Three-index conditions on a few orbitals: the 1-methylvinyl radical (CH₃CCH₂) with C1–C2 at 2.2 Å, (7e, 7o)

The model geometry is Cs, with these bond lengths in Å: C1–C2 1.32; C2–C3 1.47; C1–H1 1.10; C1–H2 1.09; C3–H3, C3–H5 1.10; C3–H4 1.10. Angles: C1–C2–C3 141°, H4–C3–C2 111°, H3–C3–C2 111°, H1–C1–C2 122°, H2–C1–C2 122°. Dihedrals: H3–C3–C2–C1 120°, C1–C2–C3–H4 0°, H1–C1–C2–C3 0°, H2–C1–C2–C3 180°. From there C1–C2 is set to 2.2 Å, the pieces moving rigidly. H is the Coulomb Hamiltonian of 7 electrons in the 7 natural orbitals of a ²A′ CASSCF/cc-pVDZ solution, with 8 inner orbitals (7 a′, 1 a″) kept full. This finite model is defined by its integrals in double precision, and its lower bounds say nothing about the continuum.

Orbitals (Cs labels; main atomic weights):
1 (a′): σ(C1–H1); H1 1s 43%, C1 2p 36%
2 (a′): σ(C1–C2); C1 2p 35%, C2 2p 32%, C2 2s 20%
3 (a″): π(C1–C2); C1 2p 51%, C2 2p 46%
4 (a′): on C2; C2 2p 73%, C2 2s 17%
5 (a″): π*(C1–C2); C2 2p 50%, C1 2p 48%
6 (a′): σ*(C1–C2); C2 2p 37%, C1 2p 33%
7 (a′): σ*(C1–H1); H1 1s 54%, C1 2p 30%

The determinant Φ with occupations |2221000⟩ and unpaired spins up lies at −116.1249 hartree. E is H's lowest doublet eigenvalue, in millihartree (mEh) from there, and −E will be called the correlation energy. On which orbitals must T1 and T2′ be imposed to mend the DQG lower bound?

Energy bounds are rounded outwards (lower ones down, upper ones up). The gaps and percentages that follow come from the printed numbers.

⟨H⟩ is linear in the one- and two-electron density matrices (the moments), so its minimum under conditions that every state obeys is a lower bound, here certified in interval arithmetic. The minimizing moments are called the optimum. With annihilators a, occupations n = a†a and their total N, ⟨B†B⟩ ≥ 0 for any linear combination B of monomials aa (D), a†a† (Q) or a†a (G). For aaa (T1) or a†aa (T2), the three-electron terms cancel in ⟨B†B + BB†⟩ ≥ 0. T2′ is ⟨B†B + CC†⟩ ≥ 0, where C is of type a†aa and B adds single annihilators to it. With S_z = S = 1/2, the sum rules are ⟨X(N↑ − 4)⟩ = ⟨X(N↓ − 3)⟩ = ⟨XS₊⟩ = 0 for X = 1 or a†a.

Full CI (404 ²A′ functions) gives a state Ψ with the leading weights |2221000⟩ 0.599, |2201200⟩ 0.177, |2211100⟩ 0.097, |2111110⟩ 0.042, |2021020⟩ 0.025, |2001220⟩ 0.015 and occupations 1.978, 1.836, 1.439, 0.998, 0.560, 0.169, 0.021. With such a weight, Φ may lie well above the Hartree–Fock determinant, which would make relative gaps look smaller. Ψ proves E ≤ −201.887 and is numerically exact, so a lower bound's gap to that is its own slack. DQG gives E ≥ −214.10 in 1.2 s, a gap of 12.213 mEh, or 6.0% of the correlation energy.

Restricted to k orbitals, T1 and T2′ are matrices with one row for each operator, or C(2k,3) + 2k C(2k,2) + 2k rows. The DQG optimum, with (uncertified) occupations 1.972, 1.841, 1.448, 1.002, 0.534, 0.177, 0.026, violates them by over 10⁻⁵ on 12 of the 21 pairs, 33 of the 35 triples and 35 of the 35 quadruples of orbitals. An eigenvalue is the least value of a condition's mean square over B with coefficients of norm 1. Each line below adds the conditions on one of the most violated sets to DQG, or on all sets of a size at once, as separate matrices.
orbitals | rows | lowest eigenvalue | E ≥ | DQG gap closed
{3,5} | 32 | −0.0042 | −214.03 | 0.6%
{2,7} | 32 | −0.0025 | −214.08 | 0.2%
{2,4,6} | 116 | −0.0074 | −213.88 | 1.8%
{3,5,6} | 116 | −0.0066 | −213.93 | 1.4%
{2,3,5} | 116 | −0.0064 | −214.00 | 0.8%
{2,3,5,6} | 288 | −0.018 | −213.04 | 8.7%
{2,3,4,5} | 288 | −0.015 | −213.56 | 4.4%
{2,4,5,6} | 288 | −0.011 | −213.39 | 5.8%
{3,4,5,6} | 288 | −0.011 | −213.57 | 4.3%
all pairs | 672 | – | −213.94 | 1.3%
all triples | 4060 | – | −212.82 | 10%

Now grow the best of those quadruples, 2 [σ(C1–C2)], 3 [π(C1–C2)], 5 [π*(C1–C2)] and 6 [σ*(C1–C2)], by adding each time the orbital that exposes the lowest eigenvalue. The DQG optimum violates T1 on the set. Take B₁ = a₆↓a₆↑a₃↓ and B₂ = a₆↓a₅↑a₂↓ (braces are anticommutators).
rounded mean of | Ψ | DQG
{B₁†, B₁} = n₃↓n₆↑n₆↓ + (1−n₃↓)(1−n₆↑)(1−n₆↓) = 1 − n₃↓ − n₆↑ − n₆↓ + n₃↓n₆↑ + n₃↓n₆↓ + n₆↑n₆↓ | 0.293 | 0.313
{B₂†, B₂} = n₂↓n₅↑n₆↓ + (1−n₂↓)(1−n₅↑)(1−n₆↓) | 0.031 | 0.011
{B₁†, B₂} = [n₆↓ + (1−n₆↓)]a†₃↓a†₆↑a₅↑a₂↓ = a†₃↓a†₆↑a₅↑a₂↓ | −0.079 | −0.069
In the last column the cross term's size exceeds the Cauchy–Schwarz limit √(0.313×0.011) = 0.059. For B = B₁ + 4B₂, ⟨B†B + BB†⟩ = 0.313 + 16×0.011 − 8×0.069 = −0.063, against 0.157 in Ψ.
The DQG optimum violates T2′ on the set. Take B₁ = a†₂↑a₆↑a₃↓ and B₂ = a†₂↑a₅↑a₂↓.
rounded mean of | Ψ | DQG
{B₁†, B₁} = (1−n₂↑)n₃↓n₆↑ + n₂↑(1−n₃↓)(1−n₆↑) = n₂↑ − n₂↑n₃↓ − n₂↑n₆↑ + n₃↓n₆↑ | 0.293 | 0.309
{B₂†, B₂} = (1−n₂↑)n₂↓n₅↑ + n₂↑(1−n₂↓)(1−n₅↑) | 0.034 | 0.008
{B₁†, B₂} = [(1−n₂↑) + n₂↑]a†₃↓a†₆↑a₅↑a₂↓ = a†₃↓a†₆↑a₅↑a₂↓ | −0.079 | −0.069
In the last column the cross term's size exceeds the Cauchy–Schwarz limit √(0.309×0.008) = 0.050. For B = B₁ + 4B₂, ⟨B†B + BB†⟩ = 0.309 + 16×0.008 − 8×0.069 = −0.115, against 0.205 in Ψ. With 288 rows on {2,3,5,6} (1.5 s), E ≥ −213.04: 8.7% of the DQG gap is closed.

Adding orbital 1, 4 or 7 would expose an eigenvalue of −0.0069, −0.018 or −0.0066, so 4 [on C2] is next. The previous optimum violates T1 on the enlarged set. Take B₁ = a₆↑a₄↓a₂↓ and B₂ = a₆↓a₆↑a₂↓.
rounded mean of | Ψ | optimum
{B₁†, B₁} = n₂↓n₄↓n₆↑ + (1−n₂↓)(1−n₄↓)(1−n₆↑) = 1 − n₂↓ − n₄↓ − n₆↑ + n₂↓n₄↓ + n₂↓n₆↑ + n₄↓n₆↑ | 0.0115 | 0.0095
{B₂†, B₂} = n₂↓n₆↑n₆↓ + (1−n₂↓)(1−n₆↑)(1−n₆↓) | 0.0047 | 0.0031
{B₁†, B₂} = −[n₂↓n₆↑ − (1−n₂↓)(1−n₆↑)]a†₄↓a₆↓ = (1 − n₂↓ − n₆↑)a†₄↓a₆↓ | −0.0045 | −0.0080
In the last column the cross term's size exceeds the Cauchy–Schwarz limit √(0.0095×0.0031) = 0.0054. For B = B₁ + B₂, ⟨B†B + BB†⟩ = 0.0095 + 0.0031 − 2×0.0080 = −0.0034, against 0.0072 in Ψ.
The previous optimum violates T2′ on the enlarged set. Take B₁ = a†₃↑a₆↓a₄↓, B₂ = a†₄↑a₆↓a₅↓ and B₃ = a†₅↑a₆↓a₂↓.
rounded mean of | Ψ | optimum
{B₁†, B₁} = (1−n₃↑)n₄↓n₆↓ + n₃↑(1−n₄↓)(1−n₆↓) = n₃↑ − n₃↑n₄↓ − n₃↑n₆↓ + n₄↓n₆↓ | 0.6328 | 0.6420
{B₂†, B₂} = (1−n₄↑)n₅↓n₆↓ + n₄↑(1−n₅↓)(1−n₆↓) | 0.6339 | 0.6385
{B₃†, B₃} = n₂↓(1−n₅↑)n₆↓ + (1−n₂↓)n₅↑(1−n₆↓) | 0.0072 | 0.0050
{B₁†, B₂} = −[n₆↓ + (1−n₆↓)]a†₄↑a†₄↓a₅↓a₃↑ = −a†₄↑a†₄↓a₅↓a₃↑ | −0.0003 | 0.0018
{B₁†, B₃} = −[n₆↓ + (1−n₆↓)]a†₄↓a†₅↑a₃↑a₂↓ = −a†₄↓a†₅↑a₃↑a₂↓ | −0.0433 | −0.0588
{B₂†, B₃} = [n₆↓ + (1−n₆↓)]a†₅↑a†₅↓a₄↑a₂↓ = a†₅↑a†₅↓a₄↑a₂↓ | −0.0056 | −0.0342
For B = B₁ + B₂ + 12B₃, the last column gives ⟨B†B + BB†⟩ = 0.6420 + 0.6385 + 144×0.0050 + 2×0.0018 − 24×0.0588 − 24×0.0342 = −0.2279, against 1.1293 in Ψ. With 580 rows on {2,3,4,5,6} (2.4 s), E ≥ −209.80: 35% of the DQG gap is closed.

Adding orbital 1 or 7 would expose an eigenvalue of −0.012 or −0.011, so 1 [σ(C1–H1)] is next. The previous optimum violates T1 on the enlarged set. Take B₁ = a₃↓a₃↑a₁↑ and B₂ = a₅↓a₅↑a₁↑.
rounded mean of | Ψ | optimum
{B₁†, B₁} = n₁↑n₃↑n₃↓ + (1−n₁↑)(1−n₃↑)(1−n₃↓) = 1 − n₁↑ − n₃↑ − n₃↓ + n₁↑n₃↑ + n₁↑n₃↓ + n₃↑n₃↓ | 0.6358 | 0.6445
{B₂†, B₂} = n₁↑n₅↑n₅↓ + (1−n₁↑)(1−n₅↑)(1−n₅↓) | 0.2041 | 0.1841
{B₁†, B₂} = [n₁↑ + (1−n₁↑)]a†₃↑a†₃↓a₅↓a₅↑ = a†₃↑a†₃↓a₅↓a₅↑ | −0.3554 | −0.3456
In the last column the cross term's size exceeds the Cauchy–Schwarz limit √(0.6445×0.1841) = 0.3445. For B = 5B₁ + 9B₂, ⟨B†B + BB†⟩ = 25×0.6445 + 81×0.1841 − 90×0.3456 = −0.0794, against 0.4411 in Ψ.
The previous optimum violates T2′ on the enlarged set. Take B₁ = a†₅↑a₃↑a₁↓ and B₂ = a†₁↑a₆↑a₁↓.
rounded mean of | Ψ | optimum
{B₁†, B₁} = n₁↓n₃↑(1−n₅↑) + (1−n₁↓)(1−n₃↑)n₅↑ = n₅↑ + n₁↓n₃↑ − n₁↓n₅↑ − n₃↑n₅↑ | 0.6642 | 0.6808
{B₂†, B₂} = (1−n₁↑)n₁↓n₆↑ + n₁↑(1−n₁↓)(1−n₆↑) | 0.0021 | −0.0002
{B₁†, B₂} = −[n₁↓ + (1−n₁↓)]a†₁↑a†₃↑a₆↑a₅↑ = −a†₁↑a†₃↑a₆↑a₅↑ | 0.0065 | 0.0307
The last column's −0.0002 for B₂ is already impossible, and the cross term makes it worse. For B = B₁ − 14B₂, ⟨B†B + BB†⟩ = 0.6808 − 196×0.0002 − 28×0.0307 = −0.2180, against 0.8938 in Ψ. With 1,024 rows on {1,2,3,4,5,6} (5.1 s), E ≥ −208.18: 48% of the DQG gap is closed.

Orbital 7 [σ*(C1–H1)] comes last. With 1,652 rows on {1,2,3,4,5,6,7} (15 s), E ≥ −203.015: 91% of the DQG gap is closed, and 1.128 mEh (0.56% of the correlation energy) is left.

So 6 of the 7 orbitals, with 62% of the rows, bring 53% of what all 7 gain.